Lattice gas on the bcc lattice, with a hard core and V₄

The infinite bcc lattice consists of the integer points (x, y, z) with all three coordinates even or all odd, with metric R² = x² + y² + z². Each site has an occupation n = 0 or 1, and H = Σ V nᵢnⱼ, counting each pair once, with couplings labelled by symmetry class. No two particles may form a pair of class 1 or 2.

class | R² | example | pairs per site
1 | 3 | (0,0,0) to (1,1,1) | 4
2 | 4 | (0,0,0) to (2,0,0) | 3
4 | 11 | (0,0,0) to (3,1,1) | 12

Bound the least energy per site E₀ at each density θ from 0 to close packing, for V₄ = −1.

With spatial averages θ = ⟨n⟩ and P = ⟨nᵢnⱼ⟩, the energy per site is E = 12V₄P₄. An inequality that holds in every state of a small cluster can be averaged over all the cluster's symmetry images. That makes it a linear constraint on these moments in any configuration, periodic or not. Below, a, b, c, … are the values on a cluster's sites, in order, and brackets give the classes of their pairs. Coexisting domains of two structures attain the chord between their points (θ, E). Kanamori's method proves a chord to be E₀ by writing E minus the chord as a sum of nonnegative terms.

For V₄ = −1, E = −12P₄. A search of periodic cells suggests these structures, with moments (θ, P₄):
I: the empty lattice; (0, 0); E = 0
II: particles only at (0,0,0), (−1,3,1), (2,2,2), (1,−1,3), (−1,1,3), (1,1,5), with periods (4,4,0), (4,0,4), (0,4,4) (32-site cell, space group Fd-3m); (3/16, 1/16); E = −3/4
III: particles only where x + y + z ≡ 0 mod 4 (4-site cell, D0₃ order); (1/4, 0); E = 0

On the 22-site cluster a (−1,1,−1), b (1,1,−1), c (−2,0,0), d (0,0,0), e (2,0,0), f (−2,2,0), g (0,2,0), k (2,2,0), l (−1,−1,1), m (1,−1,1), o (−1,1,1), p (1,1,1), r (−1,3,1), s (1,3,1), t (−2,0,2), u (0,0,2), v (2,0,2), w (−2,2,2), β (0,2,2), γ (2,2,2), ζ (−1,1,3), η (1,1,3), add these lines, whose means follow the arrows:
  4(e + k + v + γ) + 3(c + f + t + w) − (a + b + l + m + r + s + ζ + η) − 2(o + p) → 16θ
  −(ae + ak + au + aβ + bu + bβ + dr + ds + dζ + dη + el + gl + gm + gζ + gη + kr + lv + lβ + mβ + ru + rγ + su + vζ + γζ) − 2(eo + ko + ov + oγ) − 3(at + aw + bv + bγ + cr + cζ + es + eη + fl + fζ + km + kη + lw + mγ + rt + sv) → −80P₄
  3(al + ar + lζ + rζ) + 2(bm + bo + bs + mo + mη + os + oη + sη) + ap + lp + pr + pζ − (dk + dv + eg + eu + gγ + kβ + uγ + vβ) − 2(dβ + gu) − 4(eγ + kv) − 6(cw + ft) → 0, in a further class 3, with R² = 8
  3(am + as + bl + br + lη + mζ + rη + sζ) − 3(cβ + dw + dγ + eβ + fu + gt + gv + ku) → 0, in a further class 5, with R² = 12
Over 1,129 allowed states the least sum is −2, so L₁ = 1 + 8θ − 40P₄ ≥ 0.
On a cluster of 24 sites, optimized weights (not listed), checked on all 2,227 allowed states, give L₂ = 1 + 208θ − 616P₄ ≥ 0.
Chord I–II is not proved: E − (−4θ − 3/106) = (1/106)L₁ + (1/53)L₂ ≥ 0 falls 3/106 short, at moments (9/53, 25/424) for which no structure was found.
On the 7-site cluster a (1,1,−1), b (0,0,0), c (2,0,0), d (0,2,0), e (2,2,0), f (−1,1,1), g (1,1,1), add:
  2f − (a + b + c + d + e + g) → −4θ
  −2(cf + ef) → −4P₄
  be + cd − 2af → 0, in class 3
Over 13 allowed states the least sum is −1, so L₃ = 1 − 4θ − 4P₄ ≥ 0.
Chord II–III is exact, as E − (12θ − 3) = 3L₃ ≥ 0.
Also 1/4 − θ = (1/4)L₃ + P₄, so III is close-packed.

A linear program at fixed θ also bounds E₀, starting from the range that the one-site moment leaves each term alone (Fréchet's inequalities). The table gives its bound at the θ of II and III as larger clusters are admitted, and the worst gap there, relative to |E| = 3/4 of II.

θ | 3/16 | 1/4 | gap
each term alone (Fréchet) | −9/4 | −3 | 400%
plus L on ≤ 7 sites | −3/4 | 0 | 0
plus L on ≤ 22 sites | −3/4 | 0 | 0
plus L on ≤ 24 sites | −3/4 | 0 | 0

The searches whose results were kept took 0.8 s, with candidate clusters and inequalities already listed.